Moment hierarchy for the spin-1/2 Heisenberg model on a four-coordinated tetragonal net, J = (1, 0.5, 1)

Spins 1/2 sit on an infinite four-coordinated tetragonal net. Its 3D cell has eight sites (A1 to A8), and A7(−1,0,0) is A7 shifted by (−1,0,0) cells. Each cell's 16 bonds form three symmetry classes:
class 1, J₁ = 1: A1–A3, A2–A4, A5–A7, A6–A8 (making dimers)
class 2, J₂ = 0.5: A1–A2, A1–A7(−1,0,0), A2–A8(0,0,1), A3–A4(0,1,0), A3–A5, A4–A6, A5–A6(1,1,1), A7–A8 (making chains)
class 3, J₃ = 1: A1–A8(0,1,1), A2–A7, A3–A6, A4–A5(−1,−1,0) (making dimers)
H = Σ J Sᵢ·Sⱼ counts each bond once, with ħ = 1. Bound the ground-state energy per site, e.

Bounds and proved ranges are rounded outwards (lower ends down, upper ends up), and a tiny safety margin can shift even round values. Gaps and percentages come from the printed numbers.

Let c₁, c₂, c₃ be the means of ⟨S·S⟩ over each class. Then e = 0.5 c₁ + 0.5 c₂ + 0.5 c₃. Squares give a first bound. Their four-spin terms cancel by S×S = iS, and an unbonded pair is given its extreme S·S.
Let S be A1's spin, and L₁ the spin of A3, L₂ the sum over A2, A7(−1,0,0) and L₃ the spin of A8(0,1,1). For U = −2.3 S − 0.5 L₁ − 0.22 L₂ − 0.5 L₃ + iS×(L₁ + 0.43 L₂ + L₃) and V = 1.15 + S·(L₁ + 0.43 L₂ + L₃),
  0 ≤ U†·U + V² = 5.29 + 7.2 S·L₁ + 3.6049 S·L₂ + 7.2 S·L₃ + L₁² + 0.865 L₁·L₂ + 2L₁·L₃ + 0.187075 L₂² + 0.865 L₂·L₃ + L₃².
On average S·L₁ = c₁, S·L₂ = 2c₂, S·L₃ = c₃, L₁² = 0.75, L₁·L₂ ≤ 0.5, L₁·L₃ ≤ 0.25, L₂² ≤ 2, L₂·L₃ ≤ 0.5 and L₃² = 0.75, so 7.2 c₁ + 7.2098 c₂ + 7.2 c₃ ≥ −8.52915.
Multiplying by 5/72 gives e ≥ −0.59231 + R, with the remainder R = −0.00069 c₂ (rounded away from zero). Since c₂ ≤ 1/4, R ≥ −0.00018. So e ≥ −0.5925.

Any state bounds e from above. These repeat a unit along the given cell vectors, perhaps with commuting or disjoint gates on top, so that interval arithmetic can evaluate them on the infinite lattice.
optimized unit | repeated by | e ≤
16 unentangled spins | (1,1,0) (1,0,1) (0,1,1) | −0.3017
16 spins with 32 commuting gates exp(−iθSᶻSᶻ), one a bond, in local axes | (1,1,0) (1,0,1) (0,1,1) | −0.4303
one 16-site cluster | (1,1,1) (1,0,−1) (0,1,0) | −0.4267
one 16-site cluster joined by four 4-site gates | (1,1,0) (1,0,1) (0,1,1) | −0.4501

The matrix ⟨P†Q⟩ over any list of operators is positive semidefinite in every state. A ground state averaged over symmetries keeps its energy, so entries can be equated under translations and 8 point operations, and many vanish or coincide by spin symmetries and time reversal. Optimizing over the remaining entries, or moments, is a semidefinite program, whose dual certificate is verified in interval arithmetic. The list is centred on A1, with 1 included, and reach is the sum of an operator's sites' distances from the centre, in bonds. For example, with A1, A3, A2 as sites 0 to 2, the matrix's real part, summed over components, includes
P \ Q | S₀ | S₁ | S₂ | iS₀×S₁ | iS₀×S₂
S₀ | 3/4 | c₁ | c₂ | −c₁ | −c₂
S₁ | c₁ | 3/4 | ⟨S₁·S₂⟩ | c₁ | 0
S₂ | c₂ | ⟨S₁·S₂⟩ | 3/4 | 0 | c₂
iS₀×S₁ | −c₁ | c₁ | 0 | 3/8 − (1/2)c₁ | (1/2)⟨S₁·S₂⟩
iS₀×S₂ | −c₂ | 0 | c₂ | (1/2)⟨S₁·S₂⟩ | 3/8 − (1/2)c₂

rung | operators added (how many) | moments | e ≥ | relative gap to −0.4501 | uncertified c₁, c₂, c₃ | seconds
1 | Sᵢ to reach 1 (5) | 9 | −1.1251 | 150% | −0.750, −0.750, −0.750 | <0.1
2 | Sᵢ to reach 3 (42) | 155 | −0.9054 | 101% | −0.530, −0.530, −0.750 | <0.1
3 | Sᵢ·Sⱼ on bonds to reach 4 (21) | 237 | −0.6599 | 47% | −0.446, −0.301, −0.573 | <0.1
4 | Sᵢ×Sⱼ on bonds to reach 4 (21) | 400 | −0.5200 | 16% | −0.432, −0.160, −0.448 | <0.1
5 | rank-2 SᵢSⱼ on bonds to reach 4 (21) | 400 | −0.5200 | 16% | −0.432, −0.160, −0.448 | <0.1
6 | products of spins two steps apart to reach 2 (54) | 952 | −0.5150 | 14% | −0.413, −0.167, −0.449 | 0.4
7 | three-spin products to reach 2 (24) | 1171 | −0.5096 | 13% | −0.390, −0.164, −0.465 | 0.7
8 | Sᵢ·Sⱼ on bonds to reach 6 (54); Sᵢ×Sⱼ on bonds to reach 6 (54); rank-2 SᵢSⱼ on bonds to reach 6 (54); products of spins two steps apart to reach 3 (84); three-spin products to reach 3 (72) | 4046 | −0.4960 | 10% | −0.375, −0.149, −0.469 | 14
Rank 2 is the symmetric traceless part of the tensor product, and pairs two steps apart get all three products. Three-spin products live on connected triples, as Sᵢ(Sⱼ·Sₖ) and Sᵢ·(Sⱼ×Sₖ). The levels of a two-arm star require c₁ + c₃ ≥ −1, but rungs 1, 2 and 3 have −1.500, −1.280 and −1.019. Rung 4 has −0.880.

Starting from rung 7's −0.5096, each group of operators is either dropped or extended by one shell, and the extensions' gains were used to choose rung 8:
operators | e ≥ if dropped | next reach (how many) | moments | e ≥ if extended
Sᵢ | −0.5262 | 4 (92) | 2264 | −0.5070
Sᵢ·Sⱼ on bonds | −0.5100 | 5 (47) | 1652 | −0.5080
Sᵢ×Sⱼ on bonds | −0.5250 | 5 (47) | 2132 | −0.5015
rank-2 SᵢSⱼ on bonds | −0.5096 | 5 (47) | 2613 | −0.5096
products of spins two steps apart | −0.5171 | 3 (84) | 1521 | −0.5076
three-spin products | −0.5150 | 3 (72) | 1681 | −0.5010
Dropping Sᵢ costs most, 0.0166 or 28% of that rung's gap. Of the extensions that were run, that of three-spin products gains most, 0.0086 or 14% of that rung's gap. Adding Sᵢ·Sⱼ on bonds gained 0.2455 at first, but only 0.0004 of that is lost by dropping them now.

Rung 8 raises the −0.5925 worked out above to −0.4960, with a separate certificate that isn't printed. So −0.4960 ≤ e ≤ −0.4501, which is 0.1484 to 0.1943 below the unentangled state's −0.3017. Diagonalizing 16 sites with periods (1,1,0) (1,0,1) (0,1,1) gives an uncertified −0.5193, which the lower bound rules out for the infinite lattice. Minimizing and maximizing a mean under rung 7 and e ≤ −0.4501 bounds it too.
symmetry-averaged mean | rung 8, uncertified | best trial state | proved range
c₁ | −0.375 | −0.356 | −0.686 to −0.070
c₂ | −0.149 | −0.072 | −0.373 to 0.033
c₃ | −0.469 | −0.472 | −0.700 to −0.127
S·S on A1–A4(0,1,0) (2 steps) | 0.007 | not run | −0.074 to 0.108
S·S on A1–A6 (2 steps) | 0.172 | not run | −0.049 to 0.248
S·S on A1–A8 (3 steps) | −0.187 | not run | ≥ −0.431
S·S on A1–A4(0,1,1) (3 steps) | −0.018 | not run | not run
S·S on A1–A3(0,0,1) (4 steps) | 0.101 | not run | not run

At other values of the spin S, rung 7 and a state with commuting gates, its repeating unit and angles chosen afresh for each row, give these bounds, beside the rung's uncertified means, all divided by S²:
S | e/S² ≥ | e/S² ≤ | relative gap | c₁ | c₂ | c₃ | S·S on A1–A4(0,1,0)
1 | −1.5994 | −1.4409 | 11% | −1.14 | −0.67 | −1.39 | 0.04
3/2 | −1.4584 | −1.3590 | 7.3% | −0.98 | −0.69 | −1.25 | 0.02
2 | −1.3912 | −1.3196 | 5.4% | −0.90 | −0.70 | −1.18 | 0.02
5/2 | −1.3520 | −1.2964 | 4.3% | −0.86 | −0.70 | −1.14 | 0.01
3 | −1.3265 | −1.2811 | 3.5% | −0.83 | −0.70 | −1.12 | 0.01